A stack of three layers of electrons

Fermions with the Coulomb interaction fill parallel planes, each with density 1/(πr_s²) and a neutralizing background in that plane, with no tunnelling. In Hartree units, we bound the ground-state energy per particle, ε, for d = 4, 10 and 20.

Layer | Height z | Charge | r_s | Flavours | Principal masses
1 | 0 | −1 | 20 | 2 | 2, 8
2 | d | −1 | 8 | 1 | 0.5, 2
3 | 2d | −1 | 15 | 4 | 1, 5

Bounds on ε are rounded outwards (lower ones down, upper ones up). Gaps and the trial's gain come from the printed numbers.

A layer with ν flavours has kinetic energy at least t = 1/(ν m r_s²), and its Fermi sea has the exchange energy −8/(3π√ν r_s), with m the masses' geometric mean and exchange reduced by the ellipse. From above, each layer is independently a sea, a polarized sea or a crystal (a polarized determinant of Gaussians on a triangular lattice). Let x be its share of the particles.

Layer | Share x | t | Exchange | Best state | Kinetic | Potential
1 | 36/325 | 0.000312 | −0.0291 | crystal | 0.00298 | −0.05253
2 | 225/325 | 0.015625 | −0.103 | crystal | 0.02477 | −0.11478
3 | 64/325 | 0.000497 | −0.0272 | crystal | 0.00631 | −0.06753
So Σxt = 0.010950 and ε ≤ −0.0798.

From below (Onsager, Lieb–Narnhofer), smear each charge of layer i, and its background, over a ball of radius Rᵢ, and let zᵢⱼ be the layers' distances. By Newton's theorem that can only lower repulsion. The smeared energy is positive, once the self-energies 3x/(5R) are added. A sheet's potential is −2πn|z|, so unsmearing the backgrounds costs xᵢ⟨|zᵢⱼ + h − h′| − zᵢⱼ⟩/r_s,j² for each ordered pair of layers, h and h′ being heights in their balls. Within a layer that's 18xR/(35r_s²). For hollow shells 3/5 and 18/35 become 1/2 and 2/3.

d = 4 | 1 | 2 | 3
R | 8.5 | 7.5 | 8.2
R/r_s | 0.43 | 0.94 | 0.55
self-energy | 0.007819 | 0.055385 | 0.014409
own background | 0.001211 | 0.041724 | 0.003691
The overlap 2–3 (7.5 + 8.2 > 4) costs 0.007427, 1–2 (8.5 + 7.5 > 4) costs 0.004386 and 1–3 (8.5 + 8.2 > 8) costs 0.000257. So ε ≥ 0.010950 − 0.077613 − 0.046626 − 0.012070, which certifies −0.1254.

d = 10 | 1 | 2 | 3
R | 12.2 | 8.2 | 11.4
R/r_s | 0.61 | 1.0 | 0.76
self-energy | 0.005448 | 0.050657 | 0.010364
own background | 0.001737 | 0.045618 | 0.005131
The overlap 2–3 (8.2 + 11.4 > 10) costs 0.001481, 1–2 (12.2 + 8.2 > 10) costs 0.001061 and 1–3 (12.2 + 11.4 > 20) costs 0.000001. So ε ≥ 0.010950 − 0.066469 − 0.052486 − 0.002543, which certifies −0.1106.

d = 20 | 1 | 2 | 3
R | 18.7 | 8.6 | 15.9
R/r_s | 0.94 | 1.1 | 1.1
self-energy | 0.003554 | 0.048301 | 0.007431
own background | 0.002663 | 0.047843 | 0.007157
The overlap 1–2 (18.7 + 8.6 > 20) costs 0.000083 and 2–3 (8.6 + 15.9 > 20) costs 0.000020. So ε ≥ 0.010950 − 0.059286 − 0.057663 − 0.000103, which certifies −0.1062.

ε ≥ | d = 4 | d = 10 | d = 20
equal shells | −0.1318 (R = 6.2) | −0.1173 (R = 7.3) | −0.1154 (R = 7.9)
unequal shells | −0.1316 | −0.1155 | −0.1107
unequal balls | −0.1254 | −0.1106 | −0.1062
best gap/0.0908, the trial's gain over Σxt | 50% | 34% | 29%